The scattering length of the tail (r − 2)²/r⁸ outside a hard core in the s wave, bounded by its Born series

In the continuum in three dimensions, H = −∇² + g v(r) (ħ = 1, mass ½), with v(r) = (r − 2)²/r⁸ outside a hard core at r = 1, where the wavefunction vanishes. At zero energy and ℓ = 0 the radial function R approaches 1 − a/r. How tightly do N Born terms confine a at g = −76 and g = 200, and what changes with ℓ = 1?

Bounds are rounded outwards (lower ones down, upper ones up), as is the limit on the eigenvalues x, but coefficients in formulas go to the nearest. Percentages, except shares of μ, come from the printed numbers.

Expand r R = Σ(−g)ⁿfₙ from the free solution f₀ = r − 1. Later orders are bounded and solve −fₙ₊₁″ = v fₙ with fₙ₊₁(1) = 0. Then a = 1 + m₀g − m₁g² + m₂g³ − …, with mₙ = fₙ₊₁(∞).

v f₀ = 1/r⁵ − 5/r⁶ + 8/r⁷ − 4/r⁸
f₁ = 1/210 − 1/(12r³) + 1/(4r⁴) − 4/(15r⁵) + 2/(21r⁶)
m₀ = 1/210 ≈ 0.004761905
v f₁ = 1/(210r⁶) − 2/(105r⁷) + 2/(105r⁸) − 1/(12r⁹) + 7/(12r¹⁰) − 8/(5r¹¹) + 227/(105r¹²) − 152/(105r¹³) + 8/(21r¹⁴)
f₂ = 163/7567560 − 1/(4200r⁴) + 1/(1575r⁵) − 1/(2205r⁶) + 1/(672r⁷) − 7/(864r⁸) + 4/(225r⁹) − 227/(11550r¹⁰) + 38/(3465r¹¹) − 2/(819r¹²)
m₁ = 163/7567560 ≈ 0.00002153931
m₂ ≈ 1.583031×10⁻⁷, m₃ ≈ 1.226726×10⁻⁹, m₄ ≈ 9.568559×10⁻¹², m₅ ≈ 7.471092×10⁻¹⁴, m₆ ≈ 5.834438×10⁻¹⁶

These are moments of a positive measure μ on the eigenvalues x of the Birman–Schwinger kernel K = √v (−∇²)⁻¹ √v, and a − 1 = ∫ g dμ/(1 + gx). Here Tr K = 1/84 ≈ 0.011905 and Tr K² = 1213/18918900 ≈ 0.000064116, which exceeds each x², so 0 < x < 1/124. For g > −124, Jensen's inequality for dμ shows that 1 + (g/210)/(1 + 163g/36036) is below a for repulsion and above it for attraction. For x dμ it gives a ≤ 1 + g/210 − (163g²/7567560)/(1 + 0.00734950g). For (1 − 124x)dμ, whose mean is (m₁ − 124m₂)/(m₀ − 124m₁) ≈ 0.000913291, it gives a ≥ 1 + 0.00235808g/(1 + 0.000913291g) + 0.00240383g/(1 + g/124). With m₀m₂ − m₁² ≈ 2.8988×10⁻¹⁰, m₀m₃ − m₁m₂ ≈ 2.4318×10⁻¹² and m₁m₃ − m₂² ≈ 1.3629×10⁻¹⁵, the two-point Gauss rule sharpens the first formula to 1 + (g/210 + 0.0000184081g²)/(1 + 0.00838895g + 4.70171×10⁻⁶ g²). Decimals are shown rounded, while these formulas, the Born sums and the bounds use unrounded ones. The tables use such rules for N moments, fixing nodes at the ends of the range as needed (Radau, Lobatto), and gaps are relative to a − 1 as found by direct integration.

At g = −76 the sector has no bound state, since 76 < 124:
N | Born sum | lower | upper | gap
1 | 0.6381 | 0.065 | 0.639 | 87%
2 | 0.5137 | 0.316 | 0.449 | 20%
3 | 0.4442 | 0.3354 | 0.357 | 3.3%
4 | 0.4033 | 0.3398 | 0.34399 | 0.64%
5 | 0.3790 | 0.34313 | 0.343612 | 0.073%
6 | 0.3646 | 0.343553 | 0.34358739 | 0.0052%
Direct integration (uncertified) gives 0.34358681, so the four-term sum misses by 9.1% and the Gauss rule by 0.061%.

At g = 200 the series diverges, its radius being below m₁/m₂ ≈ 136.1:
N | Born sum | lower | upper | gap
1 | 1.952 | 1.364 | 1.953 | 99.8%
2 | 1.091 | 1.500 | 1.623 | 21%
3 | 2.357 | 1.5827 | 1.604 | 3.6%
4 | 0.3945 | 1.58924 | 1.5941 | 0.82%
5 | 3.456 | 1.58959 | 1.590055 | 0.079%
6 | −1.325 | 1.5899511 | 1.590009 | 0.0098%
7 | 6.143 | 1.5899531 | 1.58995596 | 0.00048%
Direct integration (uncertified) gives 1.58995580, so the upper bound has 85% of the slack at N = 4.

With ℓ = 1, R approaches r − a/r², r²R = Σ(−g)ⁿfₙ, f₀ = r³ − 1 and −fₙ₊₁″ + 2fₙ₊₁′/r = v fₙ with fₙ₊₁(1) = 0:
v f₀ = 1/r³ − 4/r⁴ + 4/r⁵ − 1/r⁶ + 4/r⁷ − 4/r⁸
f₁ = 59/945 − 1/(4r) + 2/(5r²) − 2/(9r³) + 1/(28r⁴) − 1/(10r⁵) + 2/(27r⁶)
m₀ = 59/945 ≈ 0.06243386
m₁ = 50513/1021620600, m₂ ≈ 2.719490×10⁻⁷, m₃ ≈ 1.668579×10⁻⁹
Now Tr K = 37/3780 ≈ 0.0097884 and Tr K² = 2087/51081030 ≈ 0.000040857, so 0 < x < 1/156. For g > −156, 1 + 0.0558381g/(1 + 0.000128287g) + 0.00659579g/(1 + g/156) ≤ a ≤ 1 + 59g/945 − 0.0000494440g²/(1 + 0.00550014g). At g = −76 that is −4.2630 ≤ a ≤ −4.235, around the integrated −4.25514, a gap of 0.53% instead of 3.3%. The Gauss rule 1 + (59g/945 + 0.000340301g²)/(1 + 0.00624253g + 5.87924×10⁻⁷ g²) gives a ≤ −4.25441. Numerically, the largest x is 1/161.2 instead of 1/128.0, and its share of μ 11% instead of 54%.